A sum of squares for a compass model in a field on an infinite zigzag ladder

Each site has a spin ½ with Pauli matrices X, Y, Z, and a string is a product of these. H is the sum of h over all shifts of the site numbers by multiples of 2. Enclose the ground-state energy per cell, e₀, for
  (a) h = 4X₁X₂ + 4Z₁Z₃ + 3Y₂Y₃ + Z₂Z₄ − X₁ − 2X₂
  (b) h = −X₁X₂ − Y₁Y₃ − Z₂Z₃ − 2Y₂Y₄ − X₁ − X₂

Bounds are rounded outwards (lower ones down, upper ones up). Unless stated otherwise, percentages come from the rounded numbers as printed.

(a) Giving each term its own lowest eigenvalue, e₀ ≥ −15. The aim is to write the energy as a constant plus squares A†A, whose means cannot be negative. H is unchanged by shifts. Average the ground state over them, and write ≃ between operators that then have equal means. In A†A, two strings with real coefficients leave a cross term only if they commute, and a relative factor i reverses that. Take
  A₁ = 9 + 3X₁X₂ + 7Z₁Z₃ + 3Y₂Y₃ + 3X₃X₄
    A₁² = 157 + 54X₁X₂ + 126Z₁Z₃ + 54Y₂Y₃ + 54X₃X₄ + 18X₁X₂X₃X₄ ≃ 157 + 108X₁X₂ + 126Z₁Z₃ + 54Y₂Y₃ + 18X₁X₂X₃X₄
  A₂ = 7 + 4Y₄Y₅ + 4Z₄Z₆ − 5X₄ + 2X₅X₆ + 2iY₂Z₃ − 3iZ₁Y₃ − 2iY₂Z₃X₄ + 3iZ₁Y₃X₄
    A₂†A₂ = 136 + 56Y₄Y₅ + 56Z₄Z₆ − 96X₄ + 28X₅X₆ − 16Y₂Z₃Z₄Y₅ + 24Z₁Y₃Z₄Y₅ + 16Y₂Z₃Y₄Z₆ − 24Z₁Y₃Y₄Z₆ − 20X₄X₅X₆ ≃ 136 + 56Y₂Y₃ + 56Z₂Z₄ − 96X₂ + 28X₁X₂ − 16Y₂Z₃Z₄Y₅ + 24Z₁Y₃Z₄Y₅ + 16Y₂Z₃Y₄Z₆ − 24Z₁Y₃Y₄Z₆ − 20X₂X₃X₄
  A₃ = 8 + 9X₃X₄ + 2Y₄Y₅ + 2Z₄Z₆ − 5X₄ − 2X₅X₆ + 4iY₂Z₃X₄ − 6iZ₁Y₃X₄
    A₃†A₃ = 234 + 144X₃X₄ + 32Y₄Y₅ + 32Z₄Z₆ − 80X₄ − 32X₅X₆ − 90X₃ − 36X₃X₄X₅X₆ + 72Y₂Y₃ + 108Z₁Z₃ + 16Y₂Z₃Z₄Y₅ − 24Z₁Y₃Z₄Y₅ − 16Y₂Z₃Y₄Z₆ + 24Z₁Y₃Y₄Z₆ + 20X₄X₅X₆ ≃ 234 + 112X₁X₂ + 104Y₂Y₃ + 32Z₂Z₄ − 80X₂ − 90X₁ − 36X₁X₂X₃X₄ + 108Z₁Z₃ + 16Y₂Z₃Z₄Y₅ − 24Z₁Y₃Z₄Y₅ − 16Y₂Z₃Y₄Z₆ + 24Z₁Y₃Y₄Z₆ + 20X₂X₃X₄
Let W = 2A₁² + A₂†A₂ + A₃†A₃, and compare it with the energy term by term:
operator | coefficient in W | in 90h
X₁X₂ | 2·108 + 28 + 112 = 356 | 360
Z₁Z₃ | 2·126 + 108 = 360 | 360
Y₂Y₃ | 2·54 + 56 + 104 = 268 | 270
Z₂Z₄ | 56 + 32 = 88 | 90
X₁ | −90 | −90
X₂ | −96 − 80 = −176 | −180
X₁X₂X₃X₄ | 2·18 − 36 = 0 | 0
Y₂Z₃Z₄Y₅ | −16 + 16 = 0 | 0
Z₁Y₃Z₄Y₅ | 24 − 24 = 0 | 0
Y₂Z₃Y₄Z₆ | 16 − 16 = 0 | 0
Z₁Y₃Y₄Z₆ | −24 + 24 = 0 | 0
X₂X₃X₄ | −20 + 20 = 0 | 0
1 | 2·157 + 136 + 234 = 684 | 0
So 90h ≃ W − 684 + 4X₁X₂ + 2Y₂Y₃ + 2Z₂Z₄ − 4X₂. As ⟨W⟩ ≥ 0 and no string's mean exceeds 1 in size, e₀ ≥ (−684 − 4 − 2 − 2 − 4)/90 = −116/15 ≥ −7.7334.

For an upper bound, take these blocks side by side (unnormalized, with Z = 1 on ↑), repeated every four sites:
  6|↑↑↓⟩ − 2|↑↓↑⟩ + 6|↑↓↓⟩ − |↓↑↓⟩ − |↓↓↓⟩ on sites 1, 2 and 3, with ⟨X₁⟩ = ⟨X₃⟩ = ⟨X₁X₂⟩ = ⟨Y₂Y₃⟩ = −4/13, ⟨Y₁⟩ = 0, ⟨Z₁⟩ = ⟨X₂⟩ = 37/39, ⟨Z₂⟩ = −2/39, ⟨Z₃⟩ = −35/39, ⟨Z₁Z₃⟩ = −11/13
  |↑⟩ + |↓⟩ on site 4, with ⟨X₄⟩ = 1, ⟨Y₄⟩ = ⟨Z₄⟩ = 0
A term's mean is the product of its parts' means in the blocks. The terms of h and of its shift by 2 give e₀ ≤ [4·(−4/13) + 4·(−11/13) + 3·(−4/13) + 4/13 − 2·(37/39) + 4·(−4/13) + 4·(−35/39)·(37/39) + 4/13 − 2]/2 ≤ −6.7284.

Hence −7.7334 ≤ e₀ ≤ −6.7284, a gap of 15% of the trial energy's depth below the spectrum's mean (at 0). A ring of 12 sites gives −7.128 (uncertified). Of the unrounded lower bound's slack in that ring, in shares rounded to add up, the squares in turn hold 24%, 30%, 35%, and the leftover terms 11%.

(b) Term by term, e₀ ≥ −7. Average as before. Take
  A₁ = 5 − 5Y₂Y₄ − X₃X₄ − Z₄Z₅ − 2X₄ − iZ₂Y₄ − iX₁Z₂Y₄
    A₁†A₁ = 58 − 50Y₂Y₄ − 10X₃X₄ − 10Z₄Z₅ − 20X₄ − 10X₂ − 10X₁X₂ + 4X₃ − 2Z₂X₃Z₄ − 2X₁Z₂X₃Z₄ + 2Z₂X₄Z₅ + 2X₁Z₂X₄Z₅ − 4Z₂Z₄ − 4X₁Z₂Z₄ + 2X₁ ≃ 58 − 50Y₂Y₄ − 20X₁X₂ − 10Z₂Z₃ − 30X₂ + 6X₁ − 2Z₂X₃Z₄ − 2X₁Z₂X₃Z₄ + 2Z₂X₄Z₅ + 2X₁Z₂X₄Z₅ − 4Z₂Z₄ − 4X₁Z₂Z₄
  A₂ = 3Y₁Y₃ − 6Y₃Y₅ − 5iY₃Z₅
    A₂†A₂ = 70 − 36Y₁Y₅ − 60X₅ ≃ 70 − 36Y₁Y₅ − 60X₁
  A₃ = 10 − 3Y₁Y₃ − 3Z₂Z₃ − 2X₃X₄ − 3Y₃Y₅ − 6X₃
    A₃² = 167 − 60Y₁Y₃ − 60Z₂Z₃ − 40X₃X₄ − 60Y₃Y₅ − 120X₃ + 18Y₁Y₅ + 24X₄ ≃ 167 − 120Y₁Y₃ − 60Z₂Z₃ − 40X₁X₂ − 120X₁ + 18Y₁Y₅ + 24X₂
  A₄ = 10 − 2X₃X₄ − 2Z₄Z₅ − 7Y₄Y₆ − 4X₄ + iZ₂Y₄ + iX₁Z₂Y₄
    A₄†A₄ = 175 − 40X₃X₄ − 40Z₄Z₅ − 140Y₄Y₆ − 80X₄ + 16X₃ + 4Z₂X₃Z₄ + 4X₁Z₂X₃Z₄ − 4Z₂X₄Z₅ − 4X₁Z₂X₄Z₅ + 8Z₂Z₄ + 8X₁Z₂Z₄ + 2X₁ ≃ 175 − 40X₁X₂ − 40Z₂Z₃ − 140Y₂Y₄ − 80X₂ + 18X₁ + 4Z₂X₃Z₄ + 4X₁Z₂X₃Z₄ − 4Z₂X₄Z₅ − 4X₁Z₂X₄Z₅ + 8Z₂Z₄ + 8X₁Z₂Z₄
Let W = 4A₁†A₁ + A₂†A₂ + 2A₃² + 2A₄†A₄:
operator | in W | in 240h
X₁X₂ | 4·(−20) + 2·(−40) + 2·(−40) = −240 | −240
Y₁Y₃ | 2·(−120) = −240 | −240
Z₂Z₃ | 4·(−10) + 2·(−60) + 2·(−40) = −240 | −240
Y₂Y₄ | 4·(−50) + 2·(−140) = −480 | −480
X₁ | 4·6 − 60 + 2·(−120) + 2·18 = −240 | −240
X₂ | 4·(−30) + 2·24 + 2·(−80) = −232 | −240
Z₂X₃Z₄ | 4·(−2) + 2·4 = 0 | 0
X₁Z₂X₃Z₄ | 4·(−2) + 2·4 = 0 | 0
Z₂X₄Z₅ | 4·2 + 2·(−4) = 0 | 0
X₁Z₂X₄Z₅ | 4·2 + 2·(−4) = 0 | 0
Z₂Z₄ | 4·(−4) + 2·8 = 0 | 0
X₁Z₂Z₄ | 4·(−4) + 2·8 = 0 | 0
Y₁Y₅ | −36 + 2·18 = 0 | 0
1 | 4·58 + 70 + 2·167 + 2·175 = 986 | 0
So 240h ≃ W − 986 − 8X₂. Thus e₀ ≥ (−986 − 8)/240 = −497/120 ≥ −4.1417.

For an upper bound, take the state, repeated every two sites:
  6|↑↑⟩ + (2 + 5i)|↑↓⟩ + (4 − 4i)|↓↑⟩ + (6 + 2i)|↓↓⟩ on sites 1 and 2, with ⟨X₁⟩ = 92/137, ⟨Y₁⟩ = −100/137, ⟨Z₁⟩ = −7/137, ⟨X₂⟩ = 56/137, ⟨Y₂⟩ = 124/137, ⟨Z₂⟩ = −1/137, ⟨X₁X₂⟩ = 48/137
This gives ⟨h⟩ = −48/137 − (−100/137)·(−100/137) − (−1/137)·(−7/137) − 2·(124/137)·(124/137) − 92/137 − 56/137 ≤ −3.6022.

Hence −4.1417 ≤ e₀ ≤ −3.6022, a gap of 15% of the trial energy's depth below the spectrum's mean (at 0). A ring of 12 sites gives −3.849. The squares hold 12%, 16%, 20%, 47%, and the leftover terms 5%.